Coupled SiH₃ tops in trisilane

In trisilane (SMILES [SiH3][SiH2][SiH3]), top 1 is a SiH₃ on Si and top 2 a SiH₃ on Si. Let φᵢ be top i's angle from the potential's minimum, right-handed about the bond that points out to it. With pᵢ = −i∂/∂φᵢ, yᵢ = 1 − cos 3φᵢ and sᵢ = sin 3φᵢ, the model on the torus is, in cm⁻¹,

H = 3.11p₁² + 3.11p₂² − 0.46p₁p₂ + 174y₁ + 174y₂ + 22y₁y₂ − 21s₁s₂.

The potential was fitted to MP2/def2-TZVP energies of relaxed structures (rms error 2 cm⁻¹), and the kinetic terms come from the moments of inertia; the rounded numbers define H. Each pᵢ is conserved modulo 3. Let E(σ₁,σ₂) be the lowest level with pᵢ ≡ σᵢ, and bound E(0,0), E(1,0), E(1,1) and E(1,−1) well enough to order them. All claims are about this model, not about experiment.

Bounds, including derived ones and the separated tops' levels, are rounded outwards (lower ones down, upper ones up), unless marked ≈. The percentage comes from the printed numbers.

First separate the tops, using −0.46p₁p₂ ≥ −0.23(p₁² + p₂²), 22y₁y₂ ≥ 0 and −21s₁s₂ ≥ −10.5(s₁² + s₂²). Then H ≥ h₁ + h₂, with h₁ = 2.88p₁² + 174y₁ − 10.5s₁² and h₂ the same for top 2. Plane waves with a bounded tail give their two lowest levels from below: h₁ has 43.445 and 127.82 for σ = 0, and 43.445 and 127.803 for σ = ±1. The sum of the two tops' lowest levels bounds a sector's lowest level. The smaller sum with one top excited, β, bounds its next level.

sector | separable bound | β
(0,0) | 86.89 | 171.265
(1,0) | 86.89 | 171.248
(1,1) | 86.89 | 171.248
(1,−1) | 86.89 | 171.248

Against the upper bound E(0,0) ≤ 95.4826464 found below, this is 8.59 too low (9.0% of E(0,0), in 300 ms), whereas the product state closest to the last Ritz vector below gives E(0,0) ≤ 95.495, 0.012 higher. Switching on one coupling at a time (uncertified), −0.46p₁p₂ moves the level by −0.062 and leaves a slack of 3.4; 22y₁y₂ moves the level by 0.44 and leaves a slack of 0.44; −21s₁s₂ moves the level by −0.12 and leaves a slack of 4.7.

In waves with pᵢ = σᵢ + 3kᵢ, the diagonal is the kinetic energy plus 370, and the elements for a step in (p₁, p₂) are −98 for ±(3, 0), −98 for ±(0, 3), 10.75 for ±(3, 3) and 0.25 for ±(3, −3). Keep |kᵢ| ≤ M. The Ritz vector's mean and variance, evaluated exactly, go into Temple's inequality with β. In the table it first beats the separable bound at M = 3, where it is 95.6008 − 64.790/(171.265 − 95.6008) ≈ 94.745 for E(0,0). Differences between sectors are taken before the levels' bounds are rounded.

M | E(0,0) | E(1,0) − E(0,0) | E(1,1) − E(1,−1) | time
1 | [−48, 131] | [−188, 180] | [−201, 203] | 9 ms
2 | [84, 99] | [−16, 15] | [−18, 18] | 20 ms
3 | [94.74, 95.61] | [−1.1, 1.0] | [−1.4, 1.4] | 30 ms
4 | [95.462, 95.485] | [−0.031, 0.024] | [−0.044, 0.044] | 40 ms
5 | [95.48240, 95.48267] | [0.00012, 0.00083] | [−0.0007, 0.0007] | 60 ms
6 | [95.4826448, 95.4826465] | [0.0005557, 0.0005605] | [−4.8×10⁻⁶, 4.8×10⁻⁶] | 90 ms
7 | [95.4826463, 95.4826464] | [0.00055879, 0.00055882] | [−2.9×10⁻⁸, 1.1×10⁻⁸] | 100 ms
8 | [95.4826463, 95.4826464] | [0.00055880, 0.00055881] | [−8.680×10⁻⁹, −8.581×10⁻⁹] | 200 ms
9 | [95.4826463, 95.4826464] | [0.00055880, 0.00055881] | [−8.6309×10⁻⁹, −8.6306×10⁻⁹] | 300 ms

The sign of E(1,0) − E(0,0) is fixed at M = 5 and the sign of E(1,1) − E(1,−1) is fixed at M = 8. The last row's bounds also put E(1,1) − E(1,0) in [0.00055880, 0.00055881], so the order in trisilane is E(0,0) < E(1,0) < E(1,1) < E(1,−1). The splitting E(1,0) − E(0,0) is 16.752 to 16.753 MHz. For independent tops the splittings would add; here the mean of E(1,±1) departs from that by an amount in [3.69×10⁻⁹, 3.70×10⁻⁹]. Alone, and uncertified, −0.46p₁p₂ would make E(1,1) − E(1,−1) equal to −1.4×10⁻⁸, and −21s₁s₂ to 2.6×10⁻¹¹.

Gaps and ratios use the printed bounds unless stated. Intermediate decimals and uncertified values are each rounded from full precision. The conclusions use the row M = 9.